A quantum dot of 14 unit cubes in three layers

Layer 1:
· A B C
· D E ·
F G · ·

Layer 2:
· H · ·
I J K ·
L M · ·

Layer 3:
· · · ·
· N · ·
· · · ·

Layers are stacked along z, with x to the right and y up the page. Bound the lowest eigenvalue λ of the continuum −∇² in the union of A to N, with ψ = 0 on its surface. How is the kinetic energy shared between the directions?

Bounds, including the ranges in percent, are rounded outwards (lower ones down, upper ones up). Gaps and those ranges come from the printed bounds.

Enlarging the dot lowers λ, so the enclosing 4×3×3 box gives λ ≥ π²(1/16 + 1/9 + 1/9) ≥ 2.810. The ball of the same volume 14, with a radius just under 1.4952, lies lower too (Faber–Krahn), so λ ≥ π²/1.4952² ≥ 4.414. Along a wall-to-wall chord of length ℓ, the kinetic energy is at least π²/ℓ² per unit probability. Summed over the axis-parallel chords through a point, 1/ℓ² is 1/9 + 1/9 + 1/9 = 1/3 in J; 1/9 + 1/9 + 1/4 = 17/36 in A and D; 1/9 + 1/4 + 1/4 = 11/18 in G and M; 1/4 + 1/4 + 1/4 = 3/4 in E and L; 1/9 + 1/4 + 1 = 49/36 in B, H, I and K; 1/4 + 1/4 + 1 = 3/2 in F; and no less in C and N. So λ ≥ π²/3 ≥ 3.289.

A plane section, which costs at least its own lowest level (certified separately), can replace two of the chords. Each cube then pays for its section and for the chord normal to it.

normal | sections and their lower bounds | a cheapest cube | λ ≥
x | ADGHJMN 3.26; BEK, FIL 9.58; C 19.73 | A: 3.26 + π²/9 | 4.35
y | DEIJKN 4.31; FGLM 4.93; ABCH 9.35 | D: 4.31 + π²/9 | 5.40
z | HIJKLM 4.31; ABCDEFG 4.46; N 19.73 | J: 4.31 + π²/9 | 5.40

The inscribed 1×3×2 box ADGHJM gives λ ≤ 49π²/36 ≤ 13.44. A better trial state mixes the normalized ground states of four boxes, each extended by zero: u₁ on ADGHJM (1×3×2, level 13.44), u₂ on ABDE (2×2×1, level 14.81), u₃ on DEJK (2×1×2, level 14.81) and u₄ on IJLM (2×2×1, level 14.81). Where they overlap, (∫uᵢuⱼ, ∫∇uᵢ·∇uⱼ) is (0.291, 1.77) for u₁u₂ and u₁u₄; (0.429, 2.60) for u₁u₃; (0.360, 2.67) for u₂u₃; (0.114, 0.283) for u₃u₄. These are rounded to the safe side, and ψ = 10u₁ + 5u₂ + 7u₃ + 5u₄ has ∫ψ² ≥ 350.44 and ∫|∇ψ|² ≤ 3734.9, so λ ≤ 10.66.

Hersch's method gives each shared face its own number p, and adds p∫ψ² over that face to the energy on one side and −p∫ψ² on the other, which changes nothing in total. Each cube then separates into intervals with these Robin coefficients at their ends (∞ at walls), and λ is at least the lowest cube's level. The table gives each interval's two coefficients and its ground state, with rounded constants and coordinates measured within the cube, and adds up the exact levels, each rounded down.

cube | x ends: ground state | y | z | level ≥
A | (∞, 1.1): sin(2.06x) | (−1, ∞): (1−y) | (∞, 0.4): sin(1.79z) | 4.24 + 3.20 = 7.44
B | (−1.1, 3.5): sinh(0.908(1−x) + 0.27) | (−1.5, ∞): sinh(1.29(1−y)) | (∞, ∞): sin(πz) | −0.83 − 1.66 + 9.86 = 7.37
C | (−3.5, ∞): sinh(3.49(1−x)) | (∞, ∞): sin(πy) | (∞, ∞): sin(πz) | −12.21 + 9.86 + 9.86 = 7.51
D | (∞, 1.2): sin(2.09x) | (0.6, 1): cos(1.18y − 0.47) | (∞, −0.4): sin(1.26z) | 4.37 + 1.38 + 1.59 = 7.34
E | (−1.2, ∞): sinh(0.790(1−x)) | (∞, 1.5): sin(2.17y) | (∞, 0.5): sin(1.84z) | −0.63 + 4.72 + 3.37 = 7.46
F | (∞, −1.6): sinh(1.43x) | (∞, ∞): sin(πy) | (∞, −1.1): sinh(0.553z) | −2.04 + 9.86 − 0.31 = 7.51
G | (1.6, ∞): sin(2.20(1−x)) | (∞, −0.6): sin(1.05y) | (∞, −0.4): sin(1.26z) | 4.83 + 1.10 + 1.59 = 7.52
H | (∞, ∞): sin(πx) | (−2.1, ∞): sinh(2.03(1−y)) | (−0.4, ∞): sin(1.26(1−z)) | 9.86 − 4.12 + 1.59 = 7.33
I | (∞, −2.2): sinh(2.14x) | (−0.2, ∞): sin(1.43(1−y)) | (∞, ∞): sin(πz) | −4.58 + 2.05 + 9.86 = 7.33
J | (2.2, 2): cos(1.75x − 0.90) | (0.9, 2.1): cos(1.49y − 0.54) | (0.4, 3.5): sin(1.45(1−z) + 0.39) | 3.06 + 2.23 + 2.09 = 7.38
K | (−2, ∞): sinh(1.92(1−x)) | (∞, ∞): sin(πy) | (−0.5, ∞): sin(1.17(1−z)) | −3.67 + 9.86 + 1.35 = 7.54
L | (∞, −0.9): sin(0.542x) | (∞, 0.2): sin(1.69y) | (1.1, ∞): sin(2.06(1−z)) | 0.29 + 2.85 + 4.24 = 7.38
M | (0.9, ∞): sin(1.99(1−x)) | (∞, −0.9): sin(0.542y) | (0.4, ∞): sin(1.79(1−z)) | 3.97 + 0.29 + 3.20 = 7.46
N | (∞, ∞): sin(πx) | (∞, ∞): sin(πy) | (−3.5, ∞): sinh(3.49(1−z)) | 9.86 + 9.86 − 12.21 = 7.51

Hence λ ≥ 7.33, set by H and I, which beats the planes' 5.40. Subdividing tightens this. Each row below uses the optimal p on its grid for the lower bound, and Rayleigh–Ritz with piecewise triquadratic functions for the upper one. Graded parts grow as 1:3:5 from both ends.

parts per side | numbers p | functions | lower | upper | gap/upper | time
1 | 19 | 39 | 7.42 | 8.98 | 17% | 10 ms
2 equal | 244 | 567 | 7.79 | 8.77 | 11% | 50 ms
4 equal | 2320 | 5775 | 8.18 | 8.67 | 5.7% | 0.5 s
4 graded | 2320 | 5775 | 8.30 | 8.64 | 3.9% | 0.5 s
6 graded | 8244 | 20999 | 8.44 | 8.62 | 2.1% | 3.7 s

Let T be the ground state's kinetic energy along one axis. Multiplying that term by t is the same as dividing lengths along the axis by √t, and the new level is at most 8.62 + (t − 1)T.

axis | t | lower | upper | hence
x | 0.64 | 6.99 | 7.25 | T ≤ 4.53
x | 1.44 | 9.59 | 9.99 | T ≥ 2.20
y | 0.64 | 7.34 | 7.63 | T ≤ 3.56
y | 1.44 | 9.24 | 9.60 | T ≥ 1.40
z | 0.64 | 7.25 | 7.55 | T ≤ 3.81
z | 1.44 | 9.41 | 9.77 | T ≥ 1.79

With 8.44 ≤ λ ≤ 8.62, T is 25% to 54% of λ along x (the best trial state has 39.6%), 16% to 43% of λ along y (the best trial state has 28.4%) and 20% to 46% of λ along z (the best trial state has 32.0%).